An off-centre donor in a parabolic wire and a parallel magnetic field

The confinement has ω_x = 0.25 and ω_y = 0.25, and B = 1 lies along z. In effective atomic units and without spin, H = ½(p + A)² + 0.03125(x − 0.5)² + 0.03125y² − 1/r, with A = (−½y, ½x, 0). Enclose E, the second level with odd parity under z → −z, in the 3D continuum.

Bounds, including intermediate ones, are rounded outwards (lower ones down, upper ones up). Gaps and percentages come from the printed numbers.

Expanded, H = H₀ − 1/r with H₀ = ½p² + (5/32)ρ² − 0.03125x + ½L_z + 0.0078125, where ρ² = x² + y². Its normal modes have Ω⁴ − 1.125Ω² + 1/256 = 0, or Ω = 0.05902 and 1.059, and motion along z is free. So its spectrum in the sector starts at E₀ ≈ 0.5590.

Giving 0.085p² to the attraction puts its level n = 3 at −(1/18)/0.17. Then H₀ − 0.085p² has Ω⁴ − 1.01875Ω² + 8.789e-5 = 0, or Ω = 0.0092887 and 1.0093; and a classical minimum of −17/480, so it's at least 0.4738. Together, E ≥ 0.1470.

To prove E ≥ ε, show that H − ε has at most one negative eigenvalue. For a share t of the kinetic energy, write H − ε = [t(p² + λ²)/2 − 1/r] + W. The bracket is diagonal in the Sturmians, which are Coulomb functions with the common exponent λ and ⟨1/r⟩ = 1. Its entries are tλn − 1, with n = radial nodes + ℓ + 1, so only the first few are negative. If W ≥ 0, then W ≥ WP(PWP)⁻¹PW for any projector P (Aronszajn), and with P on a few Sturmians that leaves a finite matrix.

Now P takes all Sturmians with n ≤ N. The upper bound is Rayleigh–Ritz's in the same shells, with its own λ, and both are checked in interval arithmetic.
N | functions | λ | t | lower | upper | gap/binding | seconds, given λ
3 | 4 | 1.5 | 0.175 | 0.25 | 0.67 | 2.8 | 0.02
4 | 10 | 2 | 0.12 | 0.27 | 0.62 | 2.3 | 0.02
6 | 35 | 1.5 | 0.144 | 0.335 | 0.468 | 0.88 | 0.03
8 | 84 | 1.5 | 0.125 | 0.368 | 0.429 | 0.40 | 0.08
11 | 220 | 2 | 0.071 | 0.390 | 0.4116 | 0.14 | 0.2
15 | 560 | 2 | 0.067 | 0.4027 | 0.4074 | 0.031 | 1
With E₀ ≈ 0.55902, the binding energy obeys 0.1516 ≤ E₀ − E ≤ 0.1564, and relative gaps use its lower end. The earlier lower bound falls short of the best upper one by 172% (shared kinetic energy).

Keeping only the lowest angular momenta, at N = 11 and the same λ, with t searched afresh:
max ℓ | its weight in ψ at N = 15 (uncertified) | lower | upper
1 | 0.0272 | 0.13 | 1.18
2 | 0.5717 | 0.24 | 0.59
3 | 0.0587 | 0.28 | 0.58
4 | 0.2122 | 0.326 | 0.466
5 | 0.0267 | 0.336 | 0.461

The best Ritz function's moments (uncertified) are ⟨1/r⟩ ≈ 0.318, ⟨x²⟩ ≈ 1.87, ⟨y²⟩ ≈ 1.69, ⟨z²⟩ ≈ 11.8, ⟨x⟩ ≈ 0.412 and ⟨L_z⟩ ≈ −1.07.

Other levels, bounded the same way:
sector | level | lower | upper | level − E ≥ | ≤
even in z | 1 | −0.29173 | −0.29167 | −0.69913 | −0.69437
odd in z | 1 | 0.29645 | 0.29723 | −0.11095 | −0.10547